Weighted clusters for the spin-1 Heisenberg model with single-ion anisotropy on a six-coordinated tetragonal net, J = (0.4, 0.6, 1), Δ = 1, D = 0.5

Spins 1 sit on an infinite six-coordinated tetragonal net. Its 3D cell has eight sites (A1 to A8), and A2(1,0,0) is A2 shifted by (1,0,0) cells. Each cell's 24 bonds form three symmetry classes:
class 1, J₁ = 0.4: A1–A3, A1–A6, A2–A4, A2–A8, A3–A5, A4–A7, A5–A6, A7–A8 (making squares)
class 2, J₂ = 0.6: A1–A2, A1–A2(1,0,0), A3–A4, A3–A4(1,0,0), A5–A7, A5–A7(1,0,0), A6–A8, A6–A8(1,0,0) (making chains)
class 3, J₃ = 1: A1–A3(0,0,−1), A1–A6(1,1,0), A2–A4(1,0,−1), A2–A8(0,1,0), A3–A5(0,1,0), A4–A7(1,1,0), A5–A6(−1,0,1), A7–A8(0,0,1) (making chains)
H = Σ J (SˣᵢSˣⱼ + SʸᵢSʸⱼ + Δ SᶻᵢSᶻⱼ) + D Σ (Sᶻᵢ)² counts each bond once, with Δ = 1, D = 0.5 and ħ = 1. Bound the ground-state energy per site, e.

Bounds are rounded outwards (lower ones down, upper ones up). Gaps and percentages come from the printed numbers.

Let t₁, t₂, t₃ be the means of ⟨SˣSˣ + SʸSʸ⟩ over each class, z₁, z₂, z₃ those of ⟨SᶻSᶻ⟩ over each class and q that of ⟨(Sᶻ)²⟩ over the sites. Then e = 0.4 t₁ + 0.6 t₂ + t₃ + 0.4 z₁ + 0.6 z₂ + z₃ + 0.5 q. One bond splits by its total Sᶻ, with levels −0.8, 0.4, −0.4, −0.4, 0.4, 0.4 in class 1; −1.2, 0.6, −0.6, −0.6, 0.6, 0.6 in class 2; −2, 1, −1, −1, 1, 1 in class 3. (Sᶻ)² is 0 or 1. Term by term, e ≥ −0.8 − 1.2 − 2 = −4.0000.

Any state bounds e from above. These repeat a unit along the given cell vectors, perhaps with commuting or disjoint gates on top, so that interval arithmetic can evaluate them on the infinite lattice.
optimized unit | repeated by | e ≤
eight unentangled spins | (1,0,0) (0,1,0) (0,0,1) | −1.7578
two 8-site clusters | (1,1,−1) (1,0,0) (0,1,1) | −1.8831
two 8-site clusters joined by four 3-site and two 2-site gates | (1,1,−1) (1,0,0) (0,1,1) | −1.9344

For Anderson's cluster bound, spread one cell's total couplings, 3.2 for t₁, 4.8 for t₂, 8 for t₃, 3.2 for z₁, 4.8 for z₂, 8 for z₃ and 4 for q, over the matching terms in a cluster, to make an operator W. Averaged over its symmetry copies, ⟨W⟩ = 8e in the ground state, so e ≥ λ/8 for its lowest eigenvalue λ. The weights can be tuned, and other terms added with weights that cancel over equivalent places, since neither changes that average. These are four of 20 clusters tried with tuned weights, each the best trade-off of bound and simplicity in its size range, except II, picked as a weaker contrast:
I, A1 with its six neighbours: A1, A2, A2(1,0,0), A3, A6, A3(0,0,−1), A6(1,1,0)
II, a hexagon with one of its 22 neighbours: A1, A2, A1(−1,0,0), A6(0,1,0), A5(0,1,0), A3, A4
III, A1 with its six neighbours and one further site: A1, A3, A6, A5, A2, A2(1,0,0), A3(0,0,−1), A6(1,1,0)
IV, A1 with its six neighbours and two further sites: A1, A2, A2(1,0,0), A3, A6, A3(0,0,−1), A6(1,1,0), A4(1,0,−1), A8(1,1,0)

The table has certified lower bounds on e, with the number of free weights in brackets. The gap is from a row's best bound to the best trial state's energy, relative to 2.2677, that state's depth below the infinite-temperature energy 1/3.
cluster | sites | bonds by class | equal weights | tuned weights | added pair terms | added three-site terms | gap | seconds
I | 7 | 2+2+2 | −2.1561 | −2.1179 (3) | −2.1179 (6) | none free | 8.1% | 0.6
II | 7 | 3+3+2 | −2.5626 | −2.4420 (16) | −2.3896 (39) | −2.3887 (146) | 20% | 28
III | 8 | 4+2+2 | −2.2248 | −2.1157 (6) | −2.1004 (13) | not run | 7.3% | 3
IV | 9 | 2+4+4 | −2.2834 | −2.1096 (8) | −2.0947 (16) | not run | 7.1% | 15
On IV, tuned weights close 50% of the gap from −2.2834 and added pair terms 4.3%.

Number the sites of I from 1 to 7. Each row's terms share its weight evenly.
for | terms | equal weight | mean in a ground state of that W | tuned weight
t₁ | 1–4, 1–5 | 3.2 | −0.969 | 3.2
t₂ | 1–2, 1–3 | 4.8 | −1.033 | 4.8
t₃ | 1–6, 1–7 | 8 | −1.133 | 8
z₁ | 1–4, 1–5 | 3.2 | −0.027 | 3.2
z₂ | 1–2, 1–3 | 4.8 | −0.073 | 4.8
z₃ | 1–6, 1–7 | 8 | −0.170 | 8
q | 1 | 4/7 | 0.539 | 4.7
q | 2, 3 | 8/7 | 0.392 | −0.3
q | 4, 5 | 8/7 | 0.349 | −0.3
q | 6, 7 | 8/7 | 0.447 | −0.1
Equal weights let q be 0.349 on site 4 but 0.539 on the equivalent site 1. Tuning gives these two terms the weights −0.15 and 4.7, and both means become 0.480 in a mixture of the tuned W's lowest states. For total Sᶻ = 0, 1, 2, 3, 4, W's lowest levels are −16.9431, −16.9096, −16.8063, −16.6232, −16.3402, and no other sector goes below the least of them. With these rounded weights, interval Cholesky factorization proves W ≥ −16.9431, so e ≥ −2.1179.

The best lower bound is the table's entry for IV with added pair terms, whose certificate isn't printed. So −2.0947 ≤ e ≤ −1.9344, which is 0.1766 to 0.3369 below the unentangled state's −1.7578.
uncertified mean | optimum of cluster IV | best trial state | difference × coefficient in e
t₁ | −0.9986 | −0.9045 | 0.0376
t₂ | −1.0044 | −0.9724 | 0.0192
t₃ | −1.0993 | −1.0664 | 0.0329
z₁ | −0.0397 | −0.0060 | 0.0135
z₂ | −0.1010 | −0.0604 | 0.0244
z₃ | −0.1633 | −0.1304 | 0.0329
q | 0.4932 | 0.4924 | −0.0004
The last column adds up to 0.1601, which differs from cluster IV's gap of 0.1603 owing to rounding.

Retuning cluster I, without added terms, at other values of D gives these bounds, beside some of its uncertified means:
D | e ≥ | q
−0.1 | −2.4495 | 0.73
0.1 | −2.3171 | 0.57
0.3 | −2.2152 | 0.49
0.7 | −2.0233 | 0.47
0.9 | −1.9312 | 0.45
1.3 | −1.7549 | 0.43
Used as a trial state at another D, the original ground state has energy e + (q)(D − 0.5), which can't be below that row's bound. Since e ≤ −1.9344, D = 1.3 gives q ≥ (−1.7549 + 1.9344)/0.8 ≥ 0.224 and D = −0.1 gives q ≤ (−2.4495 + 1.9344)/(−0.6) ≤ 0.859.